Is there a bond in the 7iδ state of BH⁵⁺?

An electron in ℝ³ has H = −½Δ − 5/r_A − 1/r_B in atomic units, with A and B fixed R apart. In ξ = (r_A+r_B)/R and η = (r_B−r_A)/R, the level that becomes 7i in the united atom, 7iδ, has axial angular momentum m = 2, no node in ξ and 4 nodes in η. With its energy E(R), does W = E + 5/R have a well, or dip under its limit at infinite R?

Bounds are rounded outwards (lower ones down, upper ones up), with distances after "good to" rounded up. The percentage and the limit on t come from the printed numbers, and are rounded down.

3dδ, 4fδ, 5gδ, 6hδ and 7iδ never cross, so at large R they end at −25/18 (n = 3 on A), −25/32 (n = 4 on A), −1/2 (n = 5 on A), −25/72 (n = 6 on A) and −25/98 (n = 7 on A), 7iδ with parabolic numbers n₁ = 0, n₂ = 4. There W ≈ −25/98 + 4/R − 42/(5R²) − 1176/(25R³) (uncertified), which repels at long range through the charges 1 and 4 of the fragments.

With E = −2p²/R², 2r_Ar_B(H−E) is the sum of X = −∂(ξ²−1)∂ + 4/(ξ²−1) + p²(ξ²−1) − 6Rξ on ξ > 1 and Y = −∂(1−η²)∂ + 4/(1−η²) + p²(1−η²) − 4Rη on |η| < 1. X's lowest eigenvalue α and Y's fifth β grow with p and cancel at the level, so 7iδ lies above a trial energy exactly when α + β > 0 there. On Laguerre and Legendre series, X and Y are diagonal plus a sum of squares. Dropping the squares beyond a cut gives exact floors under α and β, and zeroing the coefficients beyond it gives ceilings. At R = 19, cuts at N Laguerre and L Legendre terms give:
N | L | W ≥ | W ≤ | above −25/98?
2 | 6 | −0.655 | −0.008 | undecided
2 | 8 | −0.342 | −0.045 | undecided
2 | 10 | −0.170 | −0.065 | yes
3 | 12 | −0.086 | −0.074 | yes
3 | 14 | −0.077 | −0.075 | yes

By the virial theorem the product RE falls as R grows, with slope −⟨−½Δ⟩. So a floor under E at R keeps W ≥ −25/98 inwards as far as (RE + 5)/(−25/98). From R = 120:
E(120) ≥ −0.265, so RW ≥ 120×(−0.265) + 5 = −26.8, good to 106.
E(106) ≥ −0.266, so RW ≥ 106×(−0.266) + 5 = −23.196, good to 91.
E(91) ≥ −0.268, so RW ≥ 91×(−0.268) + 5 = −19.388, good to 77.
E(77) ≥ −0.27, so RW ≥ 77×(−0.27) + 5 = −15.79, good to 62.
E(62) ≥ −0.274, so RW ≥ 62×(−0.274) + 5 = −11.988, good to 47.
E(47) ≥ −0.281, so RW ≥ 47×(−0.281) + 5 = −8.207, good to 33.
E(33) ≥ −0.295, so RW ≥ 33×(−0.295) + 5 = −4.735, good to 19.
E(19) ≥ −0.339, so RW ≥ 19×(−0.339) + 5 = −1.441, good to 6.
E(6) ≥ −0.379, so RW ≥ 6×(−0.379) + 5 = 2.726, which isn't negative.
These 9 steps (0.1 s) prove W ≥ −25/98 for all R ≤ 120. They exclude neither a well above −25/98 nor one beyond 120. The 4/R alone would allow steps of 4/(25/98) ≈ 15.7; the first is 14, and the shortest but the last 13.

At R = 19, E ≤ −0.3388 lies at least 0.0836 under −25/98, which is at least 31.7% of the repulsion 5/19. Multiplying both charges by t and dividing R by t multiplies E by t² and the repulsion by t³, so 7iδ would dip under its limit for t < 0.317.